Ground state of 3 logarithmic charges on the real line beside 1 fixed charge

3 classical unit charges move on the real line, with the pair energy −ln|x − x′|. Each also has the energy U(x) = x²/2 − x − ln|x|, from a displaced harmonic trap and a charge 1 fixed at 0. Find the lowest energy E₀, and how many charges lie on each side of 0.

Bounds, including the cost of any other n, are rounded outwards (lower ones down, upper ones up). Gaps come from the printed bounds.

With the order fixed, and the number n of charges left of 0, every term is convex, so the energy lies above its tangent plane and a stationary point is that sector's minimum. Following Stieltjes, let y = Π(x − x_i). The force on x_i from the other mobile charges is y″/(2y′), and must equal U′ = x − 1 − 1/x. So xy″ + (−2x² + 2x + 2)y′ vanishes at all 3 zeros of y, and is a multiple of y. The leading power fixes the factor as −6x + λ, with λ still free.

Moving −6xy to the left leaves a tridiagonal eigenvalue problem for λ:
1 ↦ 6x
x ↦ 4x² + 2x + 2
x² ↦ 2x³ + 4x² + 6x
x³ ↦ 6x³ + 12x²
The leading minors of λ minus this matrix, by the three-term recursion, are
λ
λ² − 2λ − 12
λ³ − 6λ² − 28λ + 48
λ⁴ − 12λ³ − 16λ² + 264λ

The last has 4 real roots. Each gives a y with a different n, as isolating its zeros in interval arithmetic shows, so every sector is covered. Σx and E use the unrounded zeros.
λ | Σx | zeros | n | E, at least
−4.512 | 5.256 | 0.762, 1.71, 2.784 | 0 | −1.6390
0 | 3 | −0.879, 1.347, 2.532 | 1 | −1.795837
5.149 | 0.426 | −1.276, −0.443, 2.145 | 2 | 0.5959
11.364 | −2.682 | −1.611, −0.81, −0.261 | 3 | 5.9403
Each sector attains its E, so −1.795837 ≤ E₀ ≤ −1.795836, with n = 1. Any other n costs at least 0.15 more. For n = 1, y ≈ x³ − 3.000x² + 3.000.

Cluster bounds, for comparison. Averaging over all subsets of m charges, E is 6/(m(m − 1)) times the mean energy of a subset in the weaker field tU, with t = (m − 1)/2. The same equation gives a subset's minimum. The last column is the gap per pair, relative to the unit coupling.
m | t | best positions | minimum | factor | lower bound | gap
2 | 1/2 | 0.907, 2.582 | −0.81345 | 3 | −2.441 | 22%